Bound states of a waveguide dead end with one lead

· A B · · · · · ·
· · C D · E · F →
· · G H · I J K ·
L M N O P Q · · ·
R S · · · T · · ·
· · · · · U · · ·

The lettered columns are 2, 1, 1, 1, 1, 1, 2 and 1 wide, and the rows, from the top, 2, 2, 2, 1, 1 and 1 high. The arrow continues its row or column to infinity. With hard walls, bound the eigenvalues λₙ of −∇² below the continuum.

Bounds are rounded outwards (lower ones down, upper ones up).

The lead is 2 wide, so the continuum's edge is π²/4 = 2.467401. Cutting off the lead and separating these pieces, with Neumann conditions on all sides that aren't entirely wall, can only lower any level that lies below the edge:

piece | size | hard on | levels/π²
AB | 2×2 | left, right, top | too high: (1/2)² + (1/4)² = 5/16
CDGH | 2×4 | left, right | too high: (1/2)² + 0 = 1/4
EI | 1×4 | left, top | too high: (1/2)² + (1/8)² = 17/64
F | 1×2 | left, top | too high: (1/2)² + (1/4)² = 5/16
J | 2×2 | bottom, top | too high: 0 + (1/2)² = 1/4
K | 1×2 | right, bottom | too high: (1/2)² + (1/4)² = 5/16
LMRS | 3×2 | left, bottom, top | too high: (1/6)² + (1/2)² = 5/18
NOP | 3×1 | bottom | too high: 0 + (1/2)² = 1/4
QTU | 1×3 | right, bottom | too high: (1/2)² + (1/6)² = 5/18

No value is below 1/4, which already rules out such a level.

Cut each lead off. A hard wall at the cut raises the levels. A Robin wall with the coefficient κ = √(t − ε), where t is that lead's threshold, can only lower any level that lies below the energy ε. With ε at the edge, finite elements (Lehmann–Goerisch from below, Ritz from above) bracket the count:

lead kept, in widths | Robin levels ≥ | hard levels ≤ | count | time
0 | 2.805 | 2.806 | 0 | 0.4 s
1/2 | 2.805 | 2.806 | 0 | 0.4 s
3/2 | 2.610 | 2.806 | 0 | 0.3 s

So no level lies below the edge.